Handy–Bessis bounds for the double well 0.5x⁶ − 0.25x⁴ − 4x²

A particle on the whole line has H = ½p² + V, with V = 0.5x⁶ − 0.25x⁴ − 4x² and ħ = m = 1. V has local minima of −5.09 at x ≈ ±1.34; a local maximum of 0 at x = 0. Bound the lowest level, E₀.

Bounds, including derived ones, are rounded outwards (lower ones down, upper ones up). Widths come from the printed numbers.

The lowest state has no node, so μₜ = ∫xᵗψ dx are the moments of a positive measure. For a test function h, (H − E)h = R with
  R = −0.5h″ + (0.5x⁶ − 0.25x⁴ − 4x² − E)h.
At E = E₀, ∫Rψ dx = 0. Taking h = xᵗ for even t gives
  0.5μₜ₊₆ − 0.25μₜ₊₄ − 4μₜ₊₂ − Eμₜ − 0.5t(t − 1)μₜ₋₂ = 0
With μ₀ = 1, in terms of E, μ₂ and μ₄,
  μ₆ = 2E + 8μ₂ + 0.5μ₄
  μ₈ = 2 + E + 4μ₂ + 2Eμ₂ + 8.25μ₄
  μ₁₀ = 1 + 16.5E + 78μ₂ + Eμ₂ + 8.125μ₄ + 2Eμ₄
  μ₁₂ = (264 + 260E + 64E² + 1136μ₂ + 520Eμ₂ + 1601μ₄ + 32Eμ₄)/16
  μ₁₄ = (520 + 8196E + 128E² + 35440μ₂ + 1032Eμ₂ + 128E²μ₂ + 4577μ₄ + 1072Eμ₄)/32

Their Hankel matrix must be positive. For instance,
  μ₂μ₆ − μ₄² = 2Eμ₂ + 8μ₂² + 0.5μ₂μ₄ − μ₄² ≥ 0
  μ₄μ₈ − μ₆² = −4E² − 32Eμ₂ + 2μ₄ − Eμ₄ − 64μ₂² − 4μ₂μ₄ + 2Eμ₂μ₄ + 8μ₄² ≥ 0
Where that fails, some h has R > 0, which the integral above forbids at E₀. At E = −2.7,
  h = x¹² − 20x¹⁰ + 147x⁸ − 450x⁶ + 360x⁴ + 420x² + 235
  h″ = 132x¹⁰ − 1800x⁸ + 8232x⁶ − 13500x⁴ + 4320x² + 840
  R = 0.5x¹⁸ − 10.25x¹⁶ + 74.5x¹⁴ − 179.05x¹² − 415.5x¹⁰ + 3216.9x⁸ − 6758.5x⁶ + 5983.25x⁴ − 1966x² + 214.5
R is positive, with minimum 3.2 at x ≈ ±0.512. As h > 0 too, the local energy E + R/h exceeds E, and E₀ > −2.7 (Barta).
At E = −1.9,
  h = x¹⁰ − 11x⁸ + 34x⁶ + 5x⁴ − 103x² − 34
  h″ = 90x⁸ − 616x⁶ + 1020x⁴ + 60x² − 206
  R = 0.5x¹⁶ − 5.75x¹⁴ + 15.75x¹² + 39.9x¹⁰ − 254.65x⁸ + 361.35x⁶ − 80x⁴ − 89.7x² + 38.4
R is positive, with minimum 4.0 at x ≈ ±0.735. Here h changes sign at x ≈ ±1.88. Kept only where h < 0, so that hR < 0, the test function is a trial state of energy below E, so E₀ < −1.9.
The table has the best bounds found as more moments are used, each with an exactly checked h. Diagonalization guides the search for E. The interval's width is relative to the first excitation energy, E₁ − E₀ ≈ 0.108.

moments up to | largest parity block | E₀ | width | seconds
x⁶ | 2 | ≥ −5.106 | — | 0.03
x⁸ | 3 | ≥ −5.106 | — | 0.03
x¹⁰ | 3 | ≥ −4.963 | — | 0.04
x¹² | 4 | [−3.422, 0.386] | 35 | 0.04
x¹⁴ | 4 | [−3.371, −1.237] | 20 | 0.04
x¹⁶ | 5 | [−3.371, −2.057] | 12 | 0.04
x²⁰ | 6 | [−2.619, −2.261] | 3.3 | 0.06
x²⁴ | 7 | [−2.510, −2.453] | 0.53 | 0.06
x²⁸ | 8 | [−2.498, −2.4823] | 0.15 | 0.08
x³² | 9 | [−2.4857, −2.4823] | 0.031 | 0.09
x⁴⁰ | 11 | [−2.48483, −2.484751] | 7.3×10⁻⁴ | 0.09

Any positive factor may multiply both the measure and the test function, which changes the recursion. With moments up to x²⁴, and factors scaled to the diagonalized state's size:

factor | E₀ | width
exp(−0.08x²) | [−2.516, −2.458] | 0.54
exp(−0.2x²) | [−2.524, −2.464] | 0.56
exp(−0.5x²) | [−2.508, −2.477] | 0.29
exp(−0.02x⁴) | [−2.506, −2.467] | 0.36
exp(−0.05x⁴) | [−2.499, −2.478] | 0.19
exp(−0.13x⁴) | [−2.4856, −2.48456] | 0.0096

With the factor exp(−0.13x⁴),
  R = −0.5h″ + 0.52x³h′ + (0.3648x⁶ − 0.25x⁴ − 3.22x² − E)h
  0.3648μₜ₊₆ − 0.25μₜ₊₄ + 0.02(26t − 161)μₜ₊₂ − Eμₜ − 0.5t(t − 1)μₜ₋₂ = 0
At E = −2.492,
  h = x¹⁴ − 23x¹² + 180x¹⁰ − 430x⁸ − 680x⁶ + 1440x⁴ + 7870x² + 3160
  h′ = 14x¹³ − 276x¹¹ + 1800x⁹ − 3440x⁷ − 4080x⁵ + 5760x³ + 15740x
  h″ = 182x¹² − 3036x¹⁰ + 16200x⁸ − 24080x⁶ − 20400x⁴ + 17280x² + 15740
  R = 0.3648x²⁰ − 8.6404x¹⁸ + 75.474x¹⁶ − 268.832x¹⁴ + 67.52x¹² + 2257.672x¹⁰ − 6592.584x⁸ + 7889.108x⁶ − 4158.12x⁴ + 796.84x² + 4.72
R is positive, with minimum 1.5 at x ≈ ±1.35. Also h > 0, so E₀ > −2.492.
At E = −2.478,
  h = x¹² − 11x¹⁰ + 27x⁸ + 67.7x⁶ − 126x⁴ − 656x² − 264.3
  h′ = 12x¹¹ − 110x⁹ + 216x⁷ + 406.2x⁵ − 504x³ − 1312x
  h″ = 132x¹⁰ − 990x⁸ + 1512x⁶ + 2031x⁴ − 1512x² − 1312
  R = 0.3648x¹⁸ − 4.2628x¹⁶ + 15.6196x¹⁴ − 1.35504x¹² − 130.7678x¹⁰ + 347.3272x⁸ − 377.01604x⁶ + 168.427x⁴ − 18.522x² + 1.0646
R is positive, with minimum 0.19 at x ≈ ±1.09. Here h changes sign at x ≈ ±2.26, so E₀ < −2.478.

moments up to | E₀ with this factor | width | seconds
x⁶ | ≥ −4.536 | — | 0.02
x⁸ | [−3.422, 0.174] | 33 | 0.02
x¹⁰ | [−3.422, −1.842] | 15 | 0.02
x¹² | [−3.208, −2.077] | 10 | 0.03
x¹⁴ | [−2.534, −2.077] | 4.2 | 0.02
x¹⁶ | [−2.530, −2.403] | 1.2 | 0.03
x²⁰ | [−2.490, −2.4799] | 0.094 | 0.04
x²⁴ | [−2.4856, −2.48456] | 0.0096 | 0.05
x²⁸ | [−2.484774, −2.48467] | 9.6×10⁻⁴ | 0.07
x³² | [−2.484774, −2.4847654] | 8.0×10⁻⁵ | 0.08
x⁴⁰ | [−2.484766257, −2.484766230] | 2.5×10⁻⁷ | 0.1

Let E* be the lowest level for odd states. With test functions x exp(−0.13x⁴) h,
  R = −0.5h″ + (0.52x³ − x⁻¹)h′ + (0.3648x⁶ − 0.25x⁴ − 2.7x² − E)h
  0.3648μₜ₊₆ − 0.25μₜ₊₄ + 0.02(26t − 135)μₜ₊₂ − Eμₜ − 0.5t(t + 1)μₜ₋₂ = 0
  μ₆ = (2500E + 6750μ₂ + 625μ₄)/912
  μ₈ = (6840000 + 1562500E + 4218750μ₂ + 2280000Eμ₂ + 4175425μ₄)/831744
At E = −2.45,
  h = x⁸ − 5.8x⁶ − 4x⁴ + 45x² + 57
  h′ = 8x⁷ − 34.8x⁵ − 16x³ + 90x
  h″ = 56x⁶ − 174x⁴ − 48x² + 90
  R = 0.3648x¹⁴ − 2.36584x¹² + 1.4508x¹⁰ + 17.43x⁸ − 38.1864x⁶ + 23.05x⁴ − 3.65x² + 4.65
R is positive, with minimum 0.68 at x ≈ ±1.21. Also h > 0, so E* > −2.45.
At E = −2.34,
  h = x¹⁰ − 15x⁸ + 63x⁶ + 10x⁴ − 317x² − 400
  h′ = 10x⁹ − 120x⁷ + 378x⁵ + 40x³ − 634x
  h″ = 90x⁸ − 840x⁶ + 1890x⁴ + 120x² − 634
  R = 0.3648x¹⁶ − 5.722x¹⁴ + 29.2324x¹² − 31.662x¹⁰ − 181.7816x⁸ + 614.55x⁶ − 673.38x⁴ + 238.22x² + 15
R is positive, with minimum 4.4 at x ≈ ±1.03. Here h changes sign at x ≈ ±2.45, so E* < −2.34.
Moments up to x⁴⁰ put E* in [−2.377214136, −2.377214122], and E* − E₀ in [0.107552094, 0.107552135].